Do 5fπ and 5gπ cross in FBe¹²⁺?

An electron in ℝ³ has H = −½Δ − 9/r_A − 4/r_B in atomic units, with A and B fixed R apart. In ξ = (r_A+r_B)/R and η = (r_B−r_A)/R, the level 5fπ has axial angular momentum m = 1, one node in ξ and 2 nodes in η, and 5gπ has m = 1, no node in ξ and 3 nodes in η (the names are those of the united atom). Are their energies E(R) ever equal?

Bounds are rounded outwards (lower ones down, upper ones up). The column "apart by at least" and the percentage come from the printed bounds.

5fπ starts from charge 13's 5f as −169/50 − 0.2318R². 3pπ, 4dπ and 5fπ never cross, so at large R they end at −9/2 (n = 3 on A), −81/32 (n = 4 on A) and −81/50 (n = 5 on A), 5fπ with parabolic numbers n₁ = 1, n₂ = 2. There it is about −81/50 − 4/R − 10/(3R²).
5gπ starts from charge 13's 5g as −169/50 − 0.1194R². 2pπ, 3dπ, 4fπ and 5gπ never cross, so at large R they end at −81/8 (n = 2 on A), −9/2 (n = 3 on A), −81/32 (n = 4 on A) and −2 (n = 2 on B), 5gπ with parabolic numbers n₁ = 0, n₂ = 0. There it is about −2 − 9/R.
These series put 5fπ lower at small R and 5gπ lower at large R.

With E = −2p²/R², 2r_Ar_B(H−E) is the sum of X = −∂(ξ²−1)∂ + 1/(ξ²−1) + p²(ξ²−1) − 13Rξ on ξ > 1 and Y = −∂(1−η²)∂ + 1/(1−η²) + p²(1−η²) − 5Rη on |η| < 1. 5fπ pairs X's second eigenvalue α with Y's third β, and 5gπ the lowest with the fourth. As α + β grows with p and vanishes at the level, a level is above a trial energy exactly when its α + β > 0 there. On Laguerre and Legendre series, X and Y are diagonal plus a sum of squares. Dropping the squares beyond a cut gives exact floors under α and β, and zeroing the coefficients beyond it gives ceilings.
At R = 1 and p = 1.33, 5fπ has α ≤ −13.22 and β ≤ 13.16, so α + β ≤ −0.06; 5gπ has α ≥ −20.9 and β ≥ 21.0, so α + β ≥ 0.1. So 5fπ < −2(1.33/1)² < 5gπ.
At R = 1.5 and p = 2.02, 5fπ has α ≥ −14.4 and β ≥ 14.6, so α + β ≥ 0.2; 5gπ has α ≤ −22.65 and β ≤ 22.45, so α + β ≤ −0.2. So 5gπ < −2(2.02/1.5)² < 5fπ.
Hence they cross between 1 and 1.5. At 1.5, cuts at N Laguerre and L Legendre terms give:
N | L | 5gπ | 5fπ | apart by at least | time
3 | 5 | [−4.05, −3.62] | [−3.68, −3.51] | overlap | 10 ms
4 | 7 | [−3.6693, −3.6658] | [−3.5691, −3.5684] | 0.0967 | 10 ms

Bisecting [1, 1.5], with cuts that enclose each level to 1/30 of their difference before rounding:
R | 5fπ | 5gπ | lower | N, L (each the larger of the two levels')
1.2 | [−3.576, −3.575] | [−3.564, −3.563] | 5fπ | 5, 8
1.4 | [−3.577, −3.576] | [−3.631, −3.630] | 5gπ | 4, 8
1.3 | [−3.579, −3.578] | [−3.596, −3.595] | 5gπ | 4, 8
1.25 | [−3.5779, −3.5778] | [−3.5795, −3.5793] | 5gπ | 5, 8
1.22 | [−3.5768, −3.5766] | [−3.5699, −3.5697] | 5fπ | 5, 8
1.24 | [−3.5776, −3.5775] | [−3.5762, −3.5761] | 5fπ | 5, 8
1.245 | [−3.577694, −3.577691] | [−3.577776, −3.577774] | 5gπ | 6, 9
1.242 | [−3.57759, −3.57758] | [−3.57683, −3.57680] | 5fπ | 5, 8
A crossing lies in [1.242, 1.245], a range of 0.24%. The product RE falls as R grows, by the virial theorem, so the energy there is between 1.245×(−3.5777)/1.242 ≥ −3.587 and 1.242×(−3.5775)/1.245 ≤ −3.568, using long cuts for 5fπ's floor at 1.245 and its ceiling at 1.242.

There, uncertified, 5fπ has kinetic energy 3.62, ⟨ξ⟩ = 2.37 and ⟨η⟩ = −0.11 in its eigenfunctions of X and Y, and 5gπ has 3.98, 2.65 and −0.07, so the slopes differ by 0.36/1.24 ≈ 0.29. Both have m = 1, yet the non-crossing rule fails, because α is a further conserved quantity: about −13.8 for 5fπ and −21.7 for 5gπ.

Since RE falls, on a stretch [x, y] the difference 5fπ − 5gπ is at least (y × 5fπ's floor at y − x × 5gπ's ceiling at x)/y:
on [2.49, 3], (2.49×3.94 − 3×3.14)/3 ≥ 0.130;
on [2.2, 2.49], (2.2×3.89 − 2.49×3.32)/2.49 ≥ 0.116;
on [2.01, 2.2], (2.01×3.84 − 2.2×3.42)/2.2 ≥ 0.0883;
on [1.88, 2.01], (1.88×3.8 − 2.01×3.47)/2.01 ≥ 0.0842;
on [1.78, 1.88], (1.78×3.76 − 1.88×3.51)/1.88 ≥ 0.0500;
on [1.702, 1.78], (1.702×3.73 − 1.78×3.53)/1.78 ≥ 0.0365;
on [1.64, 1.702], (1.64×3.71 − 1.702×3.54)/1.702 ≥ 0.0348;
on [1.5, 1.514], (1.5×3.66 − 1.514×3.57)/1.514 ≥ 0.0561.
With 3 more such stretches, not shown, that excludes a crossing from 1.5 to 3.